Eight particles with a nuclear force without exchange: the lowest level of each permutation symmetry

Eight particles of equal mass move in the three-dimensional continuum at zero total momentum, with H = Σpᵢ²/2m + Σv(rᵢⱼ) over 28 pairs and v(r) = 145 exp(−(r/0.82)²) − 83 exp(−(r/1.6)²). Units are MeV and fm, with ħ²/m = 41.47. Functions of their positions are sorted by Young diagrams, from the symmetric [8] to the antisymmetric [1,1,1,1,1,1,1,1]. Bound the bottom E of the spectrum for each diagram with at most four columns (as spin and isospin require of nucleons) and at most four rows. Which orderings follow?

Bounds are rounded outwards (lower ones down, upper ones up). Gaps come from the printed numbers.

Pairs. At zero total momentum H is the sum over pairs of ap² + v with a = 82.94/8 (Hall–Post), so an even pair is above that operator's lowest even level, and an odd pair above its lowest odd one (0 if there is none). These are at least −11.10 and −2.66. On average, even pairs outnumber odd ones by the diagram's content, Σ(column − row).
Stars. H is also half the sum, over each choice of a central particle, of the others moving independently around it in ap² + v with a = 41.47/7 (Lévy-Leblond). They must fill its levels as if each column of the diagram were one kind of fermion. Let Fₙ be the sum of the lowest n states; labels such as 1p count the levels within a partial wave. A column of length n then contributes [(8 − n)Fₙ + nFₙ₋₁]/2. The lowest states are at or above −15.12 (1s) and −9.30 (1p ×3).
diagram | content | even, odd pairs | pairs: E ≥
[4,4] | 8 | 18, 10 | −226.4
[4,3,1] | 4 | 16, 12 | −209.6
[4,2,2] | 2 | 15, 13 | −201.1
[4,2,1,1] | 0 | 14, 14 | −192.7
[3,3,2] | 0 | 14, 14 | −192.7
[3,3,1,1] | −2 | 13, 15 | −184.2
[3,2,2,1] | −4 | 12, 16 | −175.8
[2,2,2,2] | −8 | 10, 18 | −158.9
Stars beat pairs for none of these; for [2,2,2,2] they give 4 F₄ + 4 F₃ ≥ −307.0.

Upper bounds come from one determinant for each column, a product that has exactly that symmetry because the columns fill nested sets of oscillator orbitals, the lowest being exp(−r²/2s), filled in the order x, y, z, xx, xy, xz, yy, …. With Q quanta, their internal kinetic energy is 41.47(Q + 10.5)/2s, and their potential energy is a sum of Talmi integrals Iₖ, the means of v in the densities r²ᵏ exp(−r²/2s). The gap to the best lower bound is relative to the size of the lower bound.
diagram | Q | ⟨V⟩ | s | E ≤ | gap
[4,4] | 4 | (33/2)I₀ + 7I₁ + (9/2)I₂ | 1.29 | −135.3 | 40%
[4,3,1] | 4 | (59/4)I₀ + (21/2)I₁ + (11/4)I₂ | 1.23 | −137.8 | 34%
[4,2,2] | 4 | 14I₀ + 12I₁ + 2I₂ | 1.21 | −139.0 | 31%
[4,2,1,1] | 4 | (53/4)I₀ + (27/2)I₁ + (5/4)I₂ | 1.19 | −140.4 | 27%
[3,3,2] | 5 | 12I₀ + 12I₁ + 4I₂ | 1.22 | −104.9 | 46%
[3,3,1,1] | 5 | (45/4)I₀ + (27/2)I₁ + (13/4)I₂ | 1.2 | −106.3 | 42%
[3,2,2,1] | 5 | (21/2)I₀ + 15I₁ + (5/2)I₂ | 1.18 | −107.7 | 39%
[2,2,2,2] | 6 | (31/4)I₀ + (33/2)I₁ + (15/4)I₂ | 1.16 | −75.0 | 53%

What follows. The bounds order 0 of the 28 pairs of diagrams.